Temple and Schur bounds for Fe₃ as a sulfide-bridged triangle

Sites 1, 2 are Fe³⁺ (s = 5/2); site 3 is Fe²⁺ (s = 2). H = Σ J Sᵢ·Sⱼ over 3 bonds (model values, cm⁻¹):
J = 400 on 1–2
J = 110 on 2–3
J = 100 on 1–3
Bound E(S), the lowest energy of total spin S, and find the ground state's spin.

Bounds are rounded outwards (lower ones down, upper ones up), and the terms of Schur's sum are rounded up. Errors and differences come from the printed numbers.

With S(…) summing spins, H is H₀ = 400 S₁·S₂ + 100 S(1,2)·S₃ plus V = 10 S₂·S₃. If S(1,2) has spin a, H₀ has Kambe's levels ε = 150 a(a+1) + 50 S(S+1) − 3800. Also 10 S₂·S₃ ≥ −10×2×(5/2 + 1) = −70.

By Weyl, a sector's nth level is at least its nth ε − 70; ρ is this bound for n = 2. Its first Kambe state has ⟨H⟩ = η ≥ E, where each bond of V adds J × projection factors × the dot product of the groups it joins. V's squared elements w to other states follow from 6j symbols, and only nonzero ones are listed. Temple gives E ≥ η − Σw/(ρ − η) if η < ρ. The Schur complement gives E ≥ L if L < ρ and Σ w/(ε − 70 − L) ≤ η − L.

S = 2, 5 multiplets: a = 0 at ε = −3500, 1 at −3200, 2 at −2600, 3 at −1700, …
  η = −3500 + 0 = −3500, and ρ = −3270.
  To a = 1 at −3200: w = 10²×35/2 = 1750
  Temple: E ≥ −3500 − 1750/230 ≥ −3507.61.
  Schur: L = −3507.38 works, as 1750/237.38 ≤ 7.373 ≤ 7.38.

S = 1, 3 multiplets: a = 1 at ε = −3400, 2 at −2800, 3 at −1900.
  η = −3400 + 10×(1/2)×(−3) = −3415, and ρ = −2870.
  To a = 2 at −2800: w = 10²×24/5 = 480
  Temple: E ≥ −3415 − 480/545 ≥ −3415.89.
  Schur: L = −3415.88 works, as 480/545.88 ≤ 0.88 ≤ 0.88.

Diagonalization certifies −3505.8415 ≤ E(2) ≤ −3505.8414. Errors from that upper end, relative to η − E ≈ −3500 + 3505.8414 = 5.8414, with Schur and Ritz keeping the lowest Kambe states exactly:
  Weyl: ≥ −3570 (1098%)
  Temple: ≥ −3507.61 (30%)
  1 state: ≥ −3507.38 (26%), ≤ −3500 (100%)
  2 states: ≥ −3505.8431 (0.029%), ≤ −3505.817 (0.42%)
  3 states: ≥ −3505.8415 (<0.01%), ≤ −3505.8414 (<0.01%)

For other spins Weyl gives E(0) ≥ −2970 from a = 2, E(3) ≥ −2970 from a = 1, E(4) ≥ −1970 from a = 2, and no less for the rest. So S = 2 is lowest, by between −3415.88 + 3505.8414 = 89.9614 and −3415 + 3505.8415 = 90.8415 cm⁻¹.